Bounds on the charge gap of [4]radialene in the Pariser–Parr–Pople model

The molecule is C₈H₈, with the SMILES C=C1C(=C)C(=C)C1=C. Its eight carbons, numbered in that order, have one π orbital each, and the eight bonds are 1–2–3–4, 5–6, 7–8, 2–7, 3–5 and 5–7. The Hamiltonian is H = −Σ tᵢⱼhᵢⱼ + U Σ nᵢ↑nᵢ↓ + Σ Vᵢⱼ(nᵢ − 1)(nⱼ − 1), where hᵢⱼ = Σσ (c†ᵢσ cⱼσ + h.c.) hops along a bond. The hopping tᵢⱼ is 2.2 eV on 2–3, 2–7, 3–5 and 5–7, and 2.6 eV on the other bonds, with U = 8 eV. The geometry is idealized as flat, with bonds of 1.4 Å, regular rings and radial bonds from the rings. The last sum has each pair of atoms once. At r Å apart, Vᵢⱼ is the screened form U/(2√(1 + 0.6117r²)) rounded to 0.01 eV, which at the shortest distances gives 2.70 eV at 1.40 Å, 2.17 eV at 1.98 Å and 1.77 eV at 2.59 Å.

E(N) is the lowest energy of this finite lattice model with N π electrons and any spin. We bound Δ = E(9) + E(7) − 2E(8), the model's ionization energy less its electron affinity.

Bounds are rounded outwards (lower ones down, upper ones up). Differences and percentages come from the printed numbers.

The Hückel levels are ±5.606, ±2.600 (twice) and ±1.206 eV, so eight free electrons close a shell below a gap of 2.412 eV. Atom by atom, the frontier orbitals are (0.45, 0.21, −0.21, −0.45, 0.21, 0.45, −0.21, −0.45) at −1.206 eV and (0.45, −0.21, −0.21, 0.45, −0.21, 0.45, −0.21, 0.45) at 1.206 eV. The interaction alone is least for occupations such as 11111110, 11111111 and 21111111, with 7, 8 and 9 electrons. The graph is bipartite, so particle–hole symmetry gives E(9) = E(7) + 8 eV.

energy | N = 7 | N = 8 | N = 9 | second difference
free electrons | −22.818 | −24.024 | −22.818 | 2.412
least interaction energy | 0 | 0 | 8 | 8
best determinant found (upper bounds) | −15.080 | −13.427 | −7.080 | 4.694
Lanczos vector (upper bounds) | −16.590 | −15.358 | −8.590 | 5.536

The Lanczos vectors have spins 1/2, 0 and 1/2. To prove Δ > 0, lower bounds on E(7) and E(9) must add up to more than 2×(−15.358) = −30.716 eV. For each N we minimize ⟨H⟩ over moments for which ⟨A†B⟩ is a positive semidefinite matrix and ⟨A†(Σnᵢ − N)⟩ = 0, averaging over the eight permutations of the atoms that preserve H, and verify the dual solution in interval arithmetic. For N = 7 and 9 every multiplet has a member with total Sᶻ = ½, so that is fixed too. Rung 0 draws A and B from 1, cᵢσ, nᵢ, nᵢ↑nᵢ↓, cᵢ↑cᵢ↓ and the spins Sᵢ, and each later rung adds a family, all together with adjoints, spin-rotated images and i ↔ j.

rung | added | most moments | seconds | E(7) ≥ | E(8) ≥ | E(9) ≥ | Δ ≥ | Δ ≤
0 | – | 85 | 0.2 | −23.284 | −24.024 | −15.284 | −7.852 | 22.868
1 | nᵢ↓cᵢ↑ on the 8 atoms | 119 | 0.2 | −18.498 | −16.727 | −10.498 | 1.720 | 8.274
2 | c†c and cc on all 28 pairs (the D, Q and G conditions) | 551 | 8.2 | −16.851 | −15.558 | −8.851 | 5.014 | 5.936
3 | Sᶻᵢcⱼ↑ + S⁻ᵢcⱼ↓ on the 8 bonds | 613 | 9.3 | −16.828 | −15.512 | −8.828 | 5.060 | 5.844
4 | nᵢcⱼ↑ on the 8 bonds | 720 | 11 | −16.795 | −15.485 | −8.795 | 5.126 | 5.790
5 | c†ⱼ↓cᵢ↑cᵢ↓ on the 8 bonds | 858 | 14 | −16.751 | −15.460 | −8.751 | 5.214 | 5.740
6 | Sᶻᵢcₖ↑ + S⁻ᵢcₖ↓ on the 10 pairs i, k two bonds apart | 1086 | 24 | −16.720 | −15.436 | −8.720 | 5.276 | 5.692
7 | the spin-½ parts of c†cc, one factor per atom, on the 12 connected triples | 1948 | 169 | −16.660 | −15.387 | −8.660 | 5.396 | 5.594

Rung 1 is the first to prove Δ > 0. By the last, eight electrons are favoured over both 7 and 9 for every chemical potential between −15.358 + 16.660 = 1.302 and −8.660 + 15.358 = 6.698 eV. From rung 2 on, the interaction provably widens the free gap of 2.412 eV. Rung 2 shows that the determinants' 4.694 eV is too low. The last brackets on the three energies are 0.070, 0.029 and 0.070 eV wide, which makes that on Δ 0.198 eV wide, or 3.6% of the trial states' |Δ|.

Rung 7 gives these bounds when it is told less about the sector.

rung 7 with | E(7) ≥ | E(8) ≥ | E(9) ≥ | Δ ≥ | Δ ≤
no condition on Sᶻ | −16.720 | −15.387 | −8.720 | 5.276 | 5.594
only ⟨Σnᵢ⟩ = N | −16.722 | −15.387 | −8.722 | 5.272 | 5.594

These are some of the last rung's uncertified moments, with the symmetry-averaged trial states' in brackets.

moment | N = 7 | N = 8 | N = 9
⟨n₁⟩ | 0.828 (0.825) | 1.000 (1.000) | 1.172 (1.175)
⟨n₂⟩ | 0.922 (0.925) | 1.000 (1.000) | 1.078 (1.075)
Σ⟨nᵢ↑nᵢ↓⟩ | 0.877 (0.900) | 1.204 (1.213) | 1.877 (1.900)